The saturation field of the Kondo lattice model on the trimerized chain

Spin-½ electrons move on an infinite one-dimensional lattice with sites A, B and C in each cell. Each site i also has a localized spin ½, labelled i′. Each cell's bonds, with the far end's cell offset in brackets, are of two types:
  α (in trimers): A–B, B–C, with t = 1
  β (between trimers): C–A(1), with t = 0.7
Each site has two bonds.

  H = −Σ_bonds t T_ij + Σ_sites J_K S_i·S_i′,

with T_ij = Σ_σ (c†_iσ c_jσ + h.c.), n_i = n_i↑ + n_i↓ and S_i the spin at i. Here J_K = −2. There is n = 1 electron per site. A field adds −ω times the total Sᶻ. What is the least ω = ω_c at which the state with all spins up is a ground state?

Bounds are rounded outwards (lower ones down, upper ones up), and Lanczos's values of Δ up. Percentages come from the printed bounds.

A lower bound on ω_c. The polarized state cannot hop, and is an eigenstate of H with energy −0.5 per site. If one flipped spin changes H by Δ, a dilute gas of them wins for ω < −Δ. Apply −3 S⁻_A − S⁻_A′ + 4 S⁻_B + S⁻_B′ − 3 S⁻_C − S⁻_C′, summed over the cells R with phase exp(ikR) at k = π. Lanczos's recursion from this state has the diagonal elements 17/37, ≈1.4997, ≈0.57988, ≈1.3392, ≈0.72489 and squared couplings ≈6.9586, ≈3.3848, ≈2.5810, ≈4.2450. Numbers marked ≈ are rounded from exact fractions, which the later steps use. Two vectors give Δ ≤ −1.7091, and further ones −2.2561, −2.4046 and −2.4990.
A larger basis has every configuration, up to translation, that H reaches in a few steps from a flip within one site. With 78 of them, the lowest Δ is about −2.188 at k = 0, −2.303 at π/6, −2.413 at π/3, −2.501 at π/2, −2.564 at 2π/3, −2.602 at 5π/6 and −2.615 at π. At k = π the proved bounds are:
steps | configurations | ω_c is at least
1 | 12 | 1.7943
2 | 18 | 2.2652
3 | 24 | 2.4252
4 | 30 | 2.5062
6 | 42 | 2.5718
9 | 60 | 2.6041
12 | 78 | 2.6152
The flip can also fall apart. A hole at k = π changes H by at most −1.3068, and a distant down electron at k = 0 by at most −1.3068, so ω_c ≥ 2.6136, which is no better.

An upper bound. Spread the terms of one cell of H − ωSᶻ over equivalent places in a cluster operator h, or in several (I, II, …). The whole is then a positive sum of symmetric copies of these, so if all spins up is lowest in each, it is an exact ground state. The table has the least ω for which this was proved, with each type of term's total shared equally and with the shares optimized. In equal sharing, each of several clusters counts once for every symmetric copy that it has per cell. The equivalent sites are A ~ C. Sites are named by position, so B1 is site B of cell 1.
row | sites | bonds | equal weights | optimized | excess over 2.6152 | seconds
(a) | A0 B0; C0 A1 | 1α; 1β | 3.124 | 2.748 | 5.1% | 0.2
(b) | B0 C0 A1 | 1α 1β | 3.344 | 2.708 | 3.5% | 0.2
(c) | B0 C0 A1 B1 | 2α 1β | 2.685 | 2.685 | 2.7% | 0.4

Row (a), with sites numbered from 1 as listed, has bonds α 12 in I and β 12 in II. At ω = 2.75, take
  h on I = −2 T_12 − 4 S_1·S_1′ − 2 S_2·S_2′ − 2.697 Sᶻ_1 − 5.497 Sᶻ_1′ − 2.75 Sᶻ_2 − 2.75 Sᶻ_2′.
  h on II = −0.7 T_12 − 2.803(Sᶻ_1 + Sᶻ_2)/2 − 0.003(Sᶻ_1′ + Sᶻ_2′)/2.
All spins up has −8.347 and −1.403. With Sᶻ lower by ½, 1, 3/2, … the lowest levels exceed that by about 0.10, 0.002, 3.02, 2.63, 6.17, 7.93, 11.07, 13.69 on I; 0.0008, 0.002, 0.002, 0.003, 0.004, 0.005, 1.41, 2.81 on II. So ω_c ≤ 2.75. The table's 2.748 has a separate certificate, not shown, with less rounded coefficients.

Row (b) has bonds α 12, β 23. At ω = 2.71, take
  h = −2 T_12 − 0.7 T_23 − 4 S_2·S_2′ − 2 S_1·S_1′ − 4.107 Sᶻ_2 − 1.313 Sᶻ_3 − 5.418 Sᶻ_2′ − 0.002 Sᶻ_3′ − 2.71 Sᶻ_1 − 2.71 Sᶻ_1′.
All spins up has −9.63. The levels exceed that by about 0.04, 0.002, 0.05, 0.004, 0.85, 1.66, 3.43, 4.12, 8.21, 9.68, 13.19, 16.26. So ω_c ≤ 2.71. The table's 2.708 has a separate certificate.

Result: 2.6152 ≤ ω_c ≤ 2.685. So no larger complex can lie more than 0.0698 per flip below the best of the trial states. The upper bound comes from row (c), by a separate certificate that is not shown.